The ground-state spin of spins 2 on a fan of 6 triangles

All 8 sites have spin s = 2. H = Σ J Sᵢ·Sⱼ over 13 bonds:
J = 3 on 1–8, 2–3, 3–8, 5–6, 5–8, 7–8
J = 2 on 2–8, 3–4, 4–5, 4–8, 6–8
J = 1 on 1–2, 6–7
Without diagonalizing, which total spin from 0 to 16 has the least energy E(S)? M is the total Sᶻ.

Bounds are rounded outwards (lower ones down, upper ones up). Differences and the percentage come from the printed bounds.

Lieb–Mattis fails on the loop 1–2–8–1, with its 3 antiferromagnetic bonds. A best collinear state turns 2, 4, 6, 8 down and frustrates 2–8, 4–8, 6–8, for an energy −120 + 2×24 = −72 and |M| = 0.

S(A) sums the spins on the sites A, and a ⊗ b → c gives the sizes of two spins and of their sum. In a coupled state Sᵢ acts as gᵢS(A) (projection theorem), with g = 1 at first. Joining A to B adds the energy K times the product S(A)·S(B), where K = Σ J gᵢgⱼ over the bonds between them:
  Align S(1,3) to 4: g = 1/2.
  Align S(4,8) to 4: g = 1/2, inner bonds 2×4 = 8.
  Align S(5,7) to 4: g = 1/2.
  S(5,7) with S₆, 4 ⊗ 2 → 2: product (6 − 20 − 6)/2 = −10, K = 3×(1/2) + 1×(1/2) = 2, energy −20; g scales by (20 − 10)/6 = 5/3 and −2/3.
  S(4,8) with S(5,6,7), 4 ⊗ 2 → 2: product (6 − 20 − 6)/2 = −10, K = 2×(1/2)×(5/6) + 2×3×(1/2)×(5/6) + 2×(−2/3)×(1/2) = 8/3, energy −80/3; g scales by (20 − 10)/6 = 5/3 and −2/3.
  S₂ with S(4…8), 2 ⊗ 2 → 4: product (20 − 6 − 6)/2 = 4, K = 2×(5/6) = 5/3, energy 20/3; g scales by 1/2 and 1/2.
  S(1,3) with S(2,4…8), 4 ⊗ 4 → 0: product (0 − 20 − 20)/2 = −20, K = 1×(1/2)×(1/2) + 2×3×(5/12)×(1/2) + 3×(1/2)×(1/2) + 2×(5/12)×(1/2) = 8/3, energy −160/3.
So min E ≤ 8 − 20 − 80/3 + 20/3 − 160/3 = −256/3, with S = 0. A matrix-product state certifies E(2) ≤ −87.478. Any sector with a lower bound above that is out.

Split H − 9M into solvable pieces, whose minima add up to a lower bound. M′ is a piece's own M:
  S₁·S₂ − 4M′ is least at 2 ⊗ 2 → 3: 0 − 4×3 = −12; likewise S₆·S₇
  S₂·S₃ − 3M′ is least at 2 ⊗ 2 → 2: −3 − 3×2 = −9; likewise S₅·S₆
  S₃·S₄ − 3M′ is least at 2 ⊗ 2 → 2: −3 − 3×2 = −9; likewise S₄·S₅
  3 S₈·S(1,7) − 5M′ is least at 2 ⊗ 4 → 2: 3×(−10) − 5×2 = −40
  S(2,3,8)² − 2M′ is least at spin 0: 0 − 2×0 = 0; likewise S(5,6,8)²
  0.5 S(3,4,8)² − M′ is least at spin 0: 0.5×0 − 1×0 = 0; likewise S(4,5,8)²
Bonds in several pieces get their full J: 2 + 1 = 3 on 2–3, 3–8; 2×1 = 2 on 3–4, 4–8 (and bonds equivalent by symmetry). The pieces' fields total 5 + 4 = 9 on 1, 7; 4 + 3 + 2 = 9 on 2, 6; 2×3 + 2 + 1 = 9 on 3, 5; 2×3 + 2×1 = 8 on 4; 5 + 2×2 + 2×1 = 11 on 8. The field missing or in excess on single spins costs at most 1×2 + 2×2 = 6. Subtract the squares' s(s+1) terms, 54. The sum is −2×12 − 2×9 − 2×9 − 40 − 6 − 54 = −160, so at M = S, E(S) ≥ −160 + 9S. That reaches −87.478 at S ≈ 8.06, and excludes S ≥ 9.

A moment bound minimizes ⟨H⟩ requiring only ⟨O†O⟩ ≥ 0 for spin polynomials O of a given degree (at degree 3, scalars and vectors on connected sites), and that S² acts as S(S+1) in the moments used. Optimality adds two facts about a sector's lowest state: ⟨[H, Sᵢ·Sⱼ×Sₖ]⟩ = 0, and ⟨[O, [H, O]]⟩ ≥ 0 for O = Σ c Sᵢ·Sⱼ. Certified bounds on E(S) (costs are for S = 2), with a dash where one wasn't run:
S | multiplets | degree 1 (16 moments, <0.1 s) ≥ | degree 2 (230, 0.1 s) ≥ | + optimality (230, 0.2 s) ≥ | + degree 3 (1195, 3 s) ≥ | trial ≤
0 | 1085 | −108.001 | −87.385 | – | – | −85.333
1 | 3080 | −108.574 | −87.689 | −87.640 | −87.432 | −87.416
2 | 4600 | −109.141 | −87.908 | −87.839 | −87.517 | −87.478
3 | 5460 | −109.370 | −87.769 | −87.677 | −87.235 | −87.166
4 | 5620 | −109.045 | −87.019 | – | – | –
5 | 5180 | −107.982 | −85.282 | – | – | –
6 | 4340 | −105.999 | −82.156 | – | – | –
7 | 3325 | −102.910 | −77.502 | – | – | –
8 | 2331 | −98.530 | −71.242 | – | – | –
The spins not listed are already excluded.

Degree 1 removes none; degree 2 removes S = 0 and 4 to 8; optimality removes none; degree 3 removes S = 1 and 3. E(2) is enclosed to 0.039 (0.045% of 87.478). So the ground state has S = 2, and not the collinear 0. The lowest level of another spin lies between −87.432 + 87.478 = 0.046 and −87.416 + 87.517 = 0.101 higher.

Uncertified mean ⟨Sᶻᵢ⟩ at M = S = 2 in the last relaxation (trial state in brackets): 0.84 (0.84) on {1,7}, 0.19 (0.20) on {2,6}, 0.16 (0.16) on {3,5}, 0.53 (0.53) on {4}, −0.91 (−0.91) on {8}. Over all sites they add up to M, apart from rounding.